Weighted clusters for a compass-type model on the J₁–J₂ pyrochlore lattice, K = (1, 0.8)

Spins 1/2 with Pauli matrices σ = (X, Y, Z) sit on the infinite J₁–J₂ pyrochlore lattice. Its 3D cell has four sites (A1 to A4), and A3(0,0,−1) is A3 shifted by (0,0,−1) cells. Each cell's 36 bonds form two symmetry classes:
class 1, K₁ = 1: x-bonds A1–A2, A1–A3(0,0,−1), A1–A4(0,1,0), A2–A3(0,0,−1), A2–A4(0,1,0), A3–A4(0,1,1); y-bonds A1–A2(−1,0,0), A1–A3, A1–A4, A2–A3(1,0,0), A2–A4(1,0,0), A3–A4 (first neighbours, making a connected net)
class 2, K₂ = 0.8: z-bonds A1–A2(0,−1,0), A1–A2(0,0,1), A1–A2(−1,1,0), A1–A2(−1,0,−1), A1–A3(1,0,0), A1–A3(0,1,0), A1–A3(−1,0,−1), A1–A3(0,−1,−1), A1–A4(1,0,0), A1–A4(0,0,−1), A1–A4(−1,1,0), A1–A4(0,1,1), A2–A3, A2–A3(0,1,0), A2–A3(1,0,−1), A2–A3(1,−1,−1), A2–A4, A2–A4(0,0,−1), A2–A4(1,1,0), A2–A4(1,1,1), A3–A4(0,1,0), A3–A4(0,0,1), A3–A4(−1,1,0), A3–A4(1,0,1) (second neighbours, making a connected net)
H = Σ K σᵞᵢσᵞⱼ counts each bond once. Here γ is the bond's own axis. Bound the ground-state energy per site, e.

Bounds are rounded outwards (lower ones down, upper ones up). Unless stated otherwise, gaps and percentages come from the printed numbers.

Let k₁, k₂ be the means of ⟨σᵞσᵞ⟩ over each class. Then e = 3k₁ + 4.8 k₂. A symmetry that permutes the bonds' axes permutes X, Y and Z with them, by a rotation that includes time reversal if the permutation is odd. A site's half of its bonds splits by axis into anticommuting sums, with norms (1.5, 1.5, 4.8) at A1. Their squares add, so e ≥ −√(1.5² + 1.5² + 4.8²) ≥ −5.2479.

Any state bounds e from above. These repeat a unit along the given cell vectors, perhaps with commuting or disjoint gates on top, so that interval arithmetic can evaluate them on the infinite lattice.
optimized unit | repeated by | e ≤
twelve unentangled spins | (1,0,0) (1,−2,1) (0,1,1) | −1.7666
twelve spins with 108 commuting gates exp(−iθSᶻSᶻ), one a bond, in local axes | (1,0,0) (1,−2,1) (0,1,1) | −1.8931
one 12-site cluster | (1,0,0) (1,−2,1) (0,1,1) | −1.8673
one 12-site cluster joined by three 4-site gates | (1,0,0) (1,−2,1) (0,1,1) | −1.8959

For Anderson's cluster bound, spread one cell's total couplings, 12 for k₁ and 19.2 for k₂, over the matching terms in a cluster, to make an operator W. Averaged over its symmetry copies, ⟨W⟩ = 4e in the ground state, so e ≥ λ/4 for its lowest eigenvalue λ. The weights can be tuned, and other terms added with weights that cancel over equivalent places, since neither changes that average. These are six of 50 clusters tried with tuned weights, each the best trade-off of bound and simplicity in its size range, except III, picked as a weaker contrast:
I, a triangle with two of its 33 neighbours: A1, A2, A4, A2(0,−1,0), A4(1,0,0)
II, a square with three of its 42 neighbours: A1, A2, A1(1,−1,0), A2(0,−1,0), A4, A4(1,0,0), A3(0,−1,−1)
III, A1 with six of its 18 neighbours: A1, A2, A3, A4, A2(−1,0,0), A3(0,0,−1), A4(0,1,0)
IV, a triangle with six of its 33 neighbours: A1, A2, A4, A3, A3(0,0,−1), A2(−1,0,0), A4(0,1,0), A2(0,−1,0), A4(1,0,0)
V, a square with seven of its 43 neighbours: A1, A2, A1(0,1,0), A2(−1,1,0), A4(0,1,0), A3(0,1,0), A3(0,0,−1), A1(1,0,0), A2(−1,0,0), A2(0,1,0), A1(−1,1,0)
VI, a class-1 bond with ten of its 26 neighbours and two further sites: A1, A2, A3(0,0,−1), A4(0,1,0), A3, A4, A3(1,0,0), A4(1,0,0), A3(1,−1,0), A4(1,0,1), A2(0,−1,0), A2(0,0,1), A1(1,−1,0), A1(1,0,1)

The table has certified lower bounds on e, with the number of free weights in brackets. The gap is from a row's best bound to the best trial state's energy, relative to that energy's magnitude, 1.8959.
cluster | sites | bonds by class | equal weights | tuned weights | added pair terms | added four-site terms | gap | seconds
I | 5 | 4+4 | −3.3061 | −3.1352 (3) | −3.1247 (9) | −3.1187 (28) | 64% | 0.1
II | 7 | 8+8 | −3.1578 | −2.5763 (7) | −2.5455 (26) | −2.4390 (173) | 29% | 0.7
III | 7 | 12+6 | −4.9413 | −4.9298 (1) | −3.1490 (3) | −3.1470 (6) | 66% | 0.2
IV | 9 | 14+11 | −4.1106 | −2.2442 (12) | −2.2427 (41) | not run | 18% | 2
V | 11 | 16+16 | −3.8140 | −2.2355 (8) | −2.2278 (29) | not run | 18% | 5
VI | 14 | 23+28 | −2.5599 | −2.2010 (14) | −2.1722 (67) | not run | 15% | 38
On VI, tuned weights close 54% of the gap from −2.5599 and added pair terms 4.3%. The 5 sites of I beat the 7 of III by 0.0283.

Number the sites of VI from 1 to 14. Each row's terms share its weight evenly.
for | terms | equal weight | mean in a ground state of that W | tuned weight
k₁ | 1–2 | 12/23 | −0.816 | 1.37
k₁ | 1–3, 1–4, 2–3, 2–4 | 48/23 | −0.025 | 3.64
k₁ | 1–5, 1–6, 2–7, 2–8 | 48/23 | −0.184 | 2.79
k₁ | 3–4 | 12/23 | −0.206 | 0.49
k₁ | 5–6, 7–8 | 24/23 | −0.094 | 0.9
k₁ | 5–12, 6–11, 7–14, 8–13 | 48/23 | −0.238 | 0.74
k₁ | 9–10 | 12/23 | −0.772 | 0.03
k₁ | 9–11, 9–13, 10–12, 10–14 | 48/23 | −0.249 | 1.34
k₁ | 11–13, 12–14 | 24/23 | −0.107 | 0.7
k₂ | 1–7, 1–8, 2–5, 2–6 | 96/35 | −0.027 | 4.68
k₂ | 1–11, 1–12, 2–13, 2–14 | 96/35 | −0.106 | 4.8
k₂ | 3–6, 3–8, 4–5, 4–7 | 96/35 | −0.900 | 0.24
k₂ | 5–10, 6–9, 7–10, 8–9 | 96/35 | −0.146 | 1.77
k₂ | 5–11, 6–12, 7–13, 8–14 | 96/35 | −0.814 | 1.87
k₂ | 5–14, 6–13, 7–12, 8–11 | 96/35 | −0.809 | 4.11
k₂ | 9–12, 9–14, 10–11, 10–13 | 96/35 | 0.017 | 1.73
Equal weights let k₂ be −0.900 on 3–6 but 0.017 on the equivalent 9–12. Tuning gives these two terms the weights 0.060 and 0.43, and both means become −0.318 in a mixture of the tuned W's lowest states. With these rounded weights, interval Cholesky factorization proves W ≥ −8.8074, so e ≥ −2.2019. The table's −2.2010 comes from a separate certificate, with the weights tuned to seven decimals.

That optimum still tells apart operators that the lattice makes equivalent. Added terms equalize the sets (a), (b) and (c) in turn, each the best of up to four tried, using 15 of the 53 further free weights.
set | added terms | mean just before its turn | weight
(a) | Z₁Z₂ | 0.359 | 0.04
(a) | Z₁Z₃, Z₁Z₄, Z₂Z₃, Z₂Z₄ | 0.401 | −0.01
(a) | Z₁Z₅, Z₁Z₆, Z₂Z₇, Z₂Z₈ | −0.060 | −0.01
(a) | Z₃Z₄ | 0.682 | 0.01
(a) | Z₅Z₆, Z₇Z₈ | 0.185 | 0.25
(a) | Z₆Z₁₁, Z₅Z₁₂, Z₈Z₁₃, Z₇Z₁₄ | 0.247 | −0.19
(a) | Z₉Z₁₀ | 0.531 | 0.02
(a) | Z₉Z₁₁, Z₁₀Z₁₂, Z₉Z₁₃, Z₁₀Z₁₄ | −0.131 | −0.05
(a) | Z₁₁Z₁₃, Z₁₂Z₁₄ | 0.117 | −0.06
(b) | Z₁Z₉, Z₁Z₁₀, Z₂Z₉, Z₂Z₁₀ | 0.211 | −0.35
(b) | Z₃Z₁₁, Z₄Z₁₂, Z₃Z₁₃, Z₄Z₁₄ | 0.116 | −0.22
(b) | Z₅Z₈, Z₆Z₇ | 0.286 | 0.02
(b) | Z₇Z₁₁, Z₈Z₁₂, Z₅Z₁₃, Z₆Z₁₄ | 0.365 | 0.52
(b) | Z₁₂Z₁₃, Z₁₁Z₁₄ | 0.381 | 0.03
(c) | Z₁Z₁₃, Z₁Z₁₄, Z₂Z₁₂, Z₂Z₁₁ | 0.018 | −0.18
(c) | Z₅Z₇, Z₆Z₈ | 0.003 | 0.04
(c) | Z₅Z₉, Z₆Z₁₀, Z₈Z₁₀, Z₇Z₉ | 0.015 | −0.08
(c) | Z₁₁Z₁₂, Z₁₃Z₁₄ | 0.113 | 0.22
The 16 earlier weights are now 1.6, 4.36, 2.76, 0.62, 0.89, 0.4, 0.07, 0.83, 0.47, 5.4, 5.46, 0.27, 1.31, 1.39, 4.17, 1.2. With this rounding, W ≥ −8.7053, so e ≥ −2.1764, a gain of 0.0255. With unrounded weights, the three steps bring 33%, 57% and 11% of the gain (101% in all, owing to rounding). The table's −2.1722 comes from a separate certificate, with all 67 free weights tuned to seven decimals.

The best lower bound is the table's entry for VI with added pair terms, whose certificate isn't printed. So −2.1722 ≤ e ≤ −1.8959, which is 0.1293 to 0.4056 below the unentangled state's −1.7666.
uncertified mean | optimum of cluster VI | best trial state | difference × coefficient in e
k₁ | −0.2146 | −0.1214 | 0.2796
k₂ | −0.3184 | −0.3191 | −0.0034
The last column adds up to 0.2762, which differs from cluster VI's gap of 0.2763 owing to rounding.

Retuning cluster V, without added terms, at other values of K₂ gives these bounds, beside its uncertified means:
K₂ | e ≥ | k₁ | k₂
0.2 | −1.0686 | −0.23 | −0.30
0.4 | −1.4480 | −0.22 | −0.32
0.6 | −1.8399 | −0.22 | −0.33
1 | −2.6328 | −0.21 | −0.33
1.2 | −3.0309 | −0.21 | −0.33
1.6 | −3.8285 | −0.21 | −0.33
Used as a trial state at another K₂, the original ground state has energy e + (6k₂)(K₂ − 0.8), which can't be below that row's bound. Since e ≤ −1.8959, K₂ = 1.6 gives k₂ ≥ (−3.8285 + 1.8959)/4.8 ≥ −0.403 and K₂ = 0.2 gives k₂ ≤ (−1.0686 + 1.8959)/(−3.6) ≤ −0.229.